CH₃ torsion in 2-methoxypyridine: the A–E splitting

The CH₃ group of 2-methoxypyridine (SMILES COc1ccccn1), with the dihedral N–C–O–C near 0°, turns about its C–O bond. In cm⁻¹, on 2π-periodic functions,

H = −5.31 d²/dφ² + V, V = 755(1 − cos 3φ)/2 + 13(1 − cos 6φ)/2.

V was fitted to MP2/def2-TZVP energies along a relaxed scan, and F = 5.31 comes from the reduced moment of inertia; the rounded numbers define H.

H mixes the waves exp(imφ) only within a class of m modulo 3. Let E_A and E_E be the lowest levels for m ≡ 0 and m ≡ 1, and bound δ = E_E − E_A. All claims are about this model, not about experiment.

Bounds, including derived ones, are rounded outwards (lower ones down, upper ones up). Widths, ratios and the difference of two Ritz values come from the printed numbers.

With c = cos 3φ, V = 390.5 − 377.5c − 13c² ≥ 0. The positive function exp(bc) has local energy Hψ/ψ = V + 47.79(bc − b²(1 − c²)). At b = 1.9 that is 217.9781 − 286.699c + 159.5219c², least at c = 0.899, so by Barta's inequality both levels are at least 89.16.

In plane waves the diagonal is 5.31m² + 384, and m is coupled to m ± 3 by −188.75 and to m ± 6 by −3.25. For E_E keep the 5 waves m = −5, −2, 1, 4, 7, whose diagonal entries are 516.75, 405.24, 389.31, 468.96, 644.19. The lowest eigenvector of this block is about (0.263, 0.568, 0.646, 0.412, 0.147), and gives E_E ≤ 101.0.

Since V ≥ 0 and E_E ≤ 101, on the omitted waves H − E_E is at least the diagonal matrix 5.31m² − 101, which is 238.84 at m = −8, 430 at m = 10, 541.51 at m = −11 and 796.39 at m = 13, and larger beyond. Eliminating them (a Schur complement) therefore takes at most Σₘ H_am H_mb/(5.31m² − 101) from the block, as a matrix in a and b. The corners lose 188.75²/238.84 + 3.25²/541.51 = 149.18 at m = −5 and 188.75²/430 + 3.25²/796.39 = 82.866 at m = 7; the off-diagonal entries beside them lose 2.57 and 1.43, and the diagonal loses 0.0442 at m = −2 and 0.0246 at m = 4. With 82.1 subtracted from its diagonal, the lowered block has the positive pivots 285.5, 194.9, 120.1, 80.08, 2.5. So E_E ≥ 82.1.

Keeping more waves of least |m| in each class gives (fewer than 3 do not bound δ, and are left out):

waves | E_A | E_E | δ | width/final δ | time
3 | [−357, 139] | ≤ 142.2 | no bound | – | 6 ms
5 | [87.8, 99.7] | [82.1, 101.0] | [−18, 14] | 170000 | 20 ms
7 | [94.38, 94.86] | [94.22, 95.02] | [−0.7, 0.7] | 7300 | 30 ms
9 | [94.551, 94.564] | [94.548, 94.572] | [−0.016, 0.021] | 190 | 40 ms
11 | [94.55486, 94.55504] | [94.55501, 94.55540] | [−0.00003, 0.00054] | 3.0 | 60 ms
13 | [94.5548987, 94.5549003] | [94.5550891, 94.5550931] | [0.0001888, 0.0001944] | 0.029 | 90 ms
15 | [94.5548989781, 94.5548989865] | [94.555089753, 94.555089779] | [0.000190766, 0.000190801] | 0.00018 | 100 ms
17 | [94.5548989790, 94.5548989791] | [94.5550897562, 94.5550897564] | [0.0001907771, 0.0001907774] | 1.6×10⁻⁶ | 100 ms

With 3 waves the omitted floor, 132.75 at |m| = 5, is not above the rounded upper bound 142.2, so E_E has no Schur bound. Barta's bound misses E_A by 5.4, or 28000 times δ, and the Schur bound overtakes it with 7 waves. The two levels' brackets separate with 13 waves. The difference of two Ritz values is no bound: with 9 waves it is 0.0080. For 2-methoxypyridine the splitting is 5.7193 to 5.7194 MHz, 3.59×10⁻⁵ of the free rotor's value 5.31 cm⁻¹.

Changing one thing at a time:

change | waves | E_A | δ | lower end/0.0001907771
CD₃ (F = 2.72) | 21 | [68.425, 68.426] | [2.774×10⁻⁷, 2.775×10⁻⁷] | 0.00145
CT₃ (F = 1.85) | 25 | [56.702, 56.703] | [2.144×10⁻⁹, 2.145×10⁻⁹] | 1.12×10⁻⁵
cos 6φ term dropped | 15 | [91.884, 91.885] | [0.000212845, 0.000212856] | 1.12
coefficient 755 lowered to 640 | 15 | [87.190, 87.191] | [0.0005890, 0.0005891] | 3.09
coefficient 755 raised to 870 | 17 | [101.39, 101.40] | [6.651×10⁻⁵, 6.652×10⁻⁵] | 0.349

Without the term in cos 6φ H is Mathieu's operator with q = 755/47.79 ≈ 15.7983. The deep-well formula 286.74·√(2/π)·q^(3/4)·exp(−4√q) gives 0.0002257, which is 1.06 times the certified 0.000212845.

Gaps and ratios use the printed bounds unless stated. Intermediate decimals and uncertified values are each rounded from full precision. The final splitting is the row with 17 waves.